A ring of 19 squares around 1/2 of a flux quantum

· A B C · ·
D E ○ F G ·
H ○ ○ ○ I J
K L M N O ·
· P Q R S ·

A flux f = 1/2 threads the hole ○, and the lettered unit squares are field-free, with Neumann walls. Bound the lowest eigenvalue λ₁ of the continuum magnetic Laplacian.

Bounds, including those on the difference between two levels, are rounded outwards (lower ones down, upper ones up). Gaps and that difference come from the printed bounds.

For an upper bound, let ψ have constant modulus, and let its phase change only across the strips from the hole to the outside: B and H of length 1; AE, CF, DE, FG, IJ, LP, MQ and NR of length 2. They cross at right angles in E and F, and add like resistors, to Σ1/length = 6, so λ₁ ≤ π²/(19×6) ≤ 0.0866.

From below, split ψ into its means on the squares and a remainder, which costs at least π². That gives 1/λ₁ ≤ 1/a + 1/π², where a is the lowest level of the squares' graph Laplacian, with the phase π on KL. Less 0.03, that matrix has these Gaussian pivots:

square | neighbours | diagonal | pivot
A | B E | 1.97 | 1.970
B | A C | 1.97 | 1.462
C | B F | 1.97 | 1.286
D | E H | 1.97 | 1.970
E | A D | 1.97 | 0.685
F | C G | 1.97 | 1.086
G | F I | 1.97 | 1.049
H | D K | 1.97 | 1.017
I | G J O | 2.97 | 1.987
J | I | 0.97 | 0.467
K | H L | 1.97 | 0.956
L | K M P | 2.97 | 1.924
M | L N Q | 2.97 | 2.450
N | M O R | 2.97 | 2.562
O | I N S | 2.97 | 1.507
P | L Q | 1.97 | 1.321
Q | M P R | 2.97 | 1.319
R | N Q S | 2.97 | 1.286
S | O R | 1.97 | 0.00071

All 19 are positive, so a > 0.03 and λ₁ ≥ 0.0299. On Crouzeix–Raviart triangles of diameter h:

h | edges | Liu's bound | linear Ritz | gap/Ritz | time
1 | 130 | 0.0365 | 0.0506 | 28% | 10 ms
1/2 | 488 | 0.0395 | 0.0452 | 13% | 30 ms
1/4 | 1888 | 0.0410 | 0.0433 | 5.3% | 50 ms
1/8 | 7424 | 0.04163 | 0.04252 | 2.1% | 0.3 s

Given Liu's bound on a higher level, Lehmann–Goerisch with quartic elements encloses two.

f | graph bound | given | λ₁ | λ₂ | strips' bound
1/16 | 0.000629 | λ₃ ≥ 0.259 | 0.0008477 to 0.0008478 | 0.1872 to 0.1874 | π²/7296 ≤ 0.00136
1/8 | 0.00250 | λ₃ ≥ 0.282 | 0.003383 to 0.003384 | 0.1680 to 0.1681 | π²/1824 ≤ 0.00542
1/4 | 0.00989 | λ₃ ≥ 0.337 | 0.01338 to 0.01339 | 0.1274 to 0.1275 | π²/456 ≤ 0.0217
3/8 | 0.0211 | λ₃ ≥ 0.397 | 0.02908 to 0.02909 | 0.09236 to 0.09237 | 3π²/608 ≤ 0.0487
7/16 | 0.0270 | λ₃ ≥ 0.423 | 0.03756 to 0.03757 | 0.07896 to 0.07898 | 49π²/7296 ≤ 0.0663
1/2 | 0.0299 | λ₃ ≥ 0.435 | 0.04205 to 0.04206 | 0.07283 to 0.07285 | π²/114 ≤ 0.0866

At f = 1/2 they avoid crossing by 0.0307 to 0.0308, and the lower quartic state has these probabilities, in percent and uncertified:

   · <0.1  0.4  1.6    ·    ·
 1.2  0.4    ○  2.9  4.6    ·
 3.0    ○    ○    ○  6.5  6.9
 5.2  7.1  8.4  8.7  8.3    ·
   ·  8.0  8.7  9.0  9.1    ·